13 + 4 unequal charges on the sphere S³ with the inverse-cube repulsion 1/r³

17 classical particles lie on the unit sphere in ℝ⁴: 13 of kind A with charge q = 1 and 4 of kind B with charge q = 2. A pair at chord distance r has the energy qq′ times 1/r³. Enclose the lowest total energy E₀.

Bounds are rounded outwards (lower ones down, upper ones up). Unless stated otherwise, gaps come from the printed bounds, and shares of the gap are rounded so that they add up.

With t = x·y = 1 − r²/2, two unit charges have f(t) = 1/(2 − 2t)^(3/2). The zonal polynomials of S³ are P₁ = t, P₂ = (4t² − 1)/3, P₃ = 2t³ − t, P₄ = (16t⁴ − 12t² + 1)/5, … By the addition theorem, Σ_ij z_i z_j P_k(t_ij) ≥ 0 for any weights z.

First take z = q. Then any h = Σ c_k P_k ≤ f with c₁, c₂, … ≥ 0 gives E₀ ≥ [441c₀ − 29h(1)]/2, as Σq = 21 and Σq² = 29. That is the Delsarte–Yudin problem for M = 441/29 ≈ 15.207 equal particles. If their low multipoles vanished, a particle's partners would have Σ t^j = M⟨t^j⟩ − 1, with the uniform average ⟨t^j⟩, that is −1, 2.8017, −1, 0.9009, −1, … The best h of degree m touches f at the nodes t of their Gauss or Radau rule, with weights w, and proves 14.5 Σ w f. The table uses the unrounded t and w.
m | t (w) | f(t) | lower bound
1 | −0.070 (14.21) | 0.3193 | 65.7
2 | −1 (2.59), 0.136 (11.62) | 0.1250, 0.4406 | 78.9
3 | −0.592 (5.88), 0.298 (8.33) | 0.1760, 0.6013 | 87.59
4 | −1 (0.35), −0.534 (5.89), 0.312 (7.97) | 0.1250, 0.1861, 0.6198 | 88.17

A single h touches f at the same t for all pairs, whatever their charges. Instead give pairs of the kinds a and b their own h_ab = c_ab + Σ G_k[a, b] P_k ≤ f. If the matrices G_k are positive semidefinite, each multipole term T_k = ½ Σ_ij q_i q_j G_k[a_i, a_j] P_k(t_ij) is nonnegative, and E is a constant plus Σ_pairs qq′(f − h_ab) + Σ T_k. A certificate of degree 4, checked in interval arithmetic, is
h_AA = 0.63209 + 1.1162 P₁ + 1.0365 P₂ + 0.6368 P₃ + 0.2094 P₄
h_AB = 0.58244 + 0.9391 P₁ + 0.773 P₂ + 0.3936 P₃ + 0.0959 P₄
h_BB = 0.53534 + 0.7923 P₁ + 0.5765 P₂ + 0.2433 P₃ + 0.044 P₄
The G_k pass an exact positivity test, with determinants 0.0025, 1.3×10⁻⁵, 1.2×10⁻⁵, 1.7×10⁻⁵. The constant is qq′c_ab for each pair, less ½q² Σ_k G_k[a, a] for each particle:
E₀ ≥ 78 × 0.63209 + 104 × 0.58244 + 24 × 0.53534 − 6.5 × 2.9989 − 8 × 1.6561 = 89.98329.

Semidefinite programs give the best certificates. The middle columns are the dual optimum's nearest shell with at least 0.05 partners, as t (partners), and are uncertified.
degree | A around A | A around B | B around B | lower bound | seconds
1 | −0.034 (12) | −0.083 (13) | −0.133 (3) | 65.9 | 0.07
2 | 0.192 (9.23) | 0.117 (11.64) | 0.035 (1.93) | 79.3 | 0.1
4 | 0.428 (5.34) | 0.28 (8.68) | 0.121 (1.3) | 90.002 | 0.1
5 | 0.42 (5.46) | 0.289 (8.4) | 0.143 (1.29) | 90.029 | 0.2
9 | 0.424 (5.42) | 0.289 (8.33) | 0.126 (1.41) | 90.065 | 0.3
16 | 0.424 (5.42) | 0.289 (8.33) | 0.126 (1.41) | 90.065 | 0.5

The best of 800 numerical descents has its nearest pairs in these ranges (up to four in a row).
pairs | t (partners) | energy of all such pairs
A around A | 0.48 to 0.35 (5.23), 0.12 (0.31), 0.05 to 0.0002 (0.62), −0.12 (0.15) | 38.475
A around B | 0.39 to 0.22 (7), −0.02 (0.25), −0.27 (0.5), −0.37 to −0.38 (1.5) | 44.022
B around B | 0.23 (0.5), 0.11 to 0.06 (1.5), −0.68 (1) | 8.299
So 90.065 ≤ E₀ ≤ 90.796. Relative to the upper bound, the gap is 2.9% with a single h of degree 4, and with matrices 27% at degree 1, 13% at 2, 0.87% at 4, 0.84% at 5, 0.81% at 9 and 0.81% at 16.

From unrounded values, the last gap comes from f − h on AA pairs (40%), f − h on AB pairs (21%), T₄ (13%), T₃ (8%) and other terms, each no larger (18% in all). In the degree-16 certificate, the top eigenvectors of G₁, G₂, …, times the charges, weight a B 1.68, 1.48, 1.22, 0.82 times as much as an A, against the charge ratio 2.